Quantum bond vibrations in a C₂₆H₁₆ skeleton with six six-membered rings

In a Su–Schrieffer–Heeger model without Coulomb terms, 26 π electrons in all, each of spin ½, move on 26 carbon atoms, bonded along 1–2–3–4–5–6–7–8–9–10–11–12–13–14–9, 1–26–25–4, 5–10, 6–23–24–25, 12–18–17–16–15–13, 15–22–21–20–19–16. The one-electron matrix h has −t on each of the 31 bonds, and each t is the coordinate of its own untruncated oscillator, with the potential (t − 1)²/κ and the quantum ω. In units of an unstrained bond's hopping, κ = 0.8 and ω = 0.2. Enclose the ground energy E, counted from the free oscillators' zero-point energy.

Bounds are rounded outwards (lower ones down, upper ones up), and both terms of a bond's energy are rounded so as to lower it. The tables' gaps come from the printed numbers.

At t = 1, det(x + h) = x²⁶ − 31x²⁴ + 419x²² − 3262x²⁰ + 16284x¹⁸ − 54911x¹⁶ + 128304x¹⁴ − 209543x¹² + 238044x¹⁰ − 184635x⁸ + 94310x⁶ − 29758x⁴ + 5137x² − 361. The occupied Hückel levels are −2.552, −2.376, −2.077, −1.810, −1.585, −1.462, −1.353, −1.222, −1.149, −0.864, −0.797, −0.610, −0.451, which give −36.616. A Lewis structure that doubles 1–26, 2–3, 4–25, 5–6, 7–8, 9–14, 10–11, 12–13, 15–22, 16–19, 17–18, 20–21, 23–24, at t = 1.8, gives E ≤ −13·2.8 = −36.4.

At any geometry the electrons' energy is at least −tr|X|, with X = h − μ, and tr|X| ≤ tr(A + XA⁻¹X)/2 for every matrix A > 0. That is quadratic in the t's, so H lies above a set of softened harmonic oscillators. For μ = 0 and a diagonal A, each atom adds −A/2. A bond gains −ct², with c the mean of 1/A on its two atoms, and its ground energy is −c/(1 − κc) + (ω/2)(√(1 − κc) − 1).
A = 2.4, as in McClelland's bound, gives E ≥ −26·1.2 − 31(0.625 + 0.0184) = −51.1454. Better, take A = 2.2 on the 16 atoms with two bonds and 2.6 on the ten atoms with three bonds:
nine bonds of type 2–2: c = 5/11, 1 − κc = 7/11, energy −0.7143 − 0.0203
14 bonds of type 2–3: c = 60/143, 1 − κc = 95/143, energy −0.6316 − 0.0185
eight bonds of type 3–3: c = 5/13, 1 − κc = 9/13, energy −0.5556 − 0.0168
So E ≥ −(16·2.2 + 10·2.6)/2 − 9·0.7346 − 14·0.6501 − 8·0.5724 = −50.892.

From above, relaxing the bonds to t = 1 + κp, with p the bond order, moves the levels to −3.69, −3.45, −3.07, −2.70, −2.37, −2.15, −2.04, −1.79, −1.65, −1.30, −1.27, −0.98, −0.77, at an elastic cost of 8.942. From the unrounded levels, that determinant gives E ≤ −45.512, and mixing in states with one phonon and one electron–hole pair gives E ≤ −45.710 (60 ms). The unrounded levels' HOMO–LUMO gap goes from 0.901 to 1.540. The tables give upper minus lower bound relative to the upper bound's gain over Hückel, here 9.094. The choice A = |X|, with μ at the Fermi level, makes the inequality exact at one geometry. At the relaxed one its diagonal is 2.03, 2.03, 1.98, 2.28, 2.20, 2.28, 1.98, 1.97, 2.30, 2.28, 1.89, 2.30, 2.27, 1.90, 2.27, 2.30, 1.97, 1.97, 1.98, 2.03, 2.03, 1.99, 1.98, 1.97, 2.30, 1.97. The first two rows are worked above, and each later bound is a separate certificate with a full matrix A.
A | E ≥ | gap
a number | −51.1454 | 60%
by number of bonds | −50.892 | 57%
|X| with every t ≈ 1.47 | −46.613 | 9.9%
|X| at the relaxed geometry | −46.357 | 7.1%
optimized (30 ms) | −46.340 | 6.9%

At the relaxed geometry the comparison potential touches the true one and is convex, so for classical nuclei that geometry is the global minimum (to 10⁻⁶ in energy). The optimized A leaves frequencies of 0.64 to 0.83 times ω. Against the determinant it loses 0.828, 1.9% of that in the potential's minimum and 98.1% in zero-point energy, while the phonon admixture gains 0.198. Uncertified:
bonds | Hückel p | relaxed t | mean t in the lower bound
1–2 | 0.61 | 1.47 | 1.47
1–26, 2–3 | 0.71 | 1.59 | 1.57
3–4 | 0.58 | 1.45 | 1.45
4–5 | 0.49 | 1.38 | 1.38
4–25 | 0.53 | 1.45 | 1.44
5–6 | 0.58 | 1.50 | 1.48
5–10 | 0.48 | 1.36 | 1.36
6–7, 8–9 | 0.51 | 1.38 | 1.38
6–23 | 0.53 | 1.40 | 1.40
7–8 | 0.77 | 1.64 | 1.62
9–10, 12–13 | 0.51 | 1.42 | 1.41
9–14 | 0.60 | 1.49 | 1.48
10–11 | 0.62 | 1.50 | 1.49
11–12 | 0.61 | 1.51 | 1.49
12–18, 16–17 | 0.50 | 1.35 | 1.36
13–14 | 0.63 | 1.52 | 1.51
13–15 | 0.45 | 1.33 | 1.33
15–16 | 0.54 | 1.46 | 1.45
15–22 | 0.60 | 1.47 | 1.47
16–19 | 0.58 | 1.47 | 1.46
17–18 | 0.78 | 1.66 | 1.64
19–20, 21–22 | 0.70 | 1.57 | 1.56
20–21 | 0.63 | 1.49 | 1.48
23–24 | 0.76 | 1.63 | 1.62
24–25 | 0.52 | 1.39 | 1.39
25–26 | 0.57 | 1.45 | 1.44

one change | range of relaxed t | E ≥, relaxed A | E ≥, optimized A | E ≤ | gap
ω = 0.03 | as above | −45.639 | −45.639 | −45.544 | 1.1%
ω = 0.3 | as above | −46.779 | −46.743 | −45.795 | 10%
ω = 0.5 | as above | −47.623 | −47.528 | −45.945 | 17%
ω = 1 | as above | −49.734 | −49.395 | −46.244 | 33%
κ = 0.1 | 1.04 to 1.08 | −37.856 | −37.855 | −37.758 | 8.5%
κ = 0.2 | 1.09 to 1.16 | −39.088 | −39.085 | −38.898 | 8.2%
κ = 0.3 | 1.13 to 1.24 | −40.312 | −40.308 | −40.036 | 8.0%
κ = 1.2 | 1.47 to 2.02 | −51.138 | −51.111 | −50.248 | 6.3%
κ = 1.5 | 1.56 to 2.30 | −54.708 | −54.673 | −53.659 | 5.9%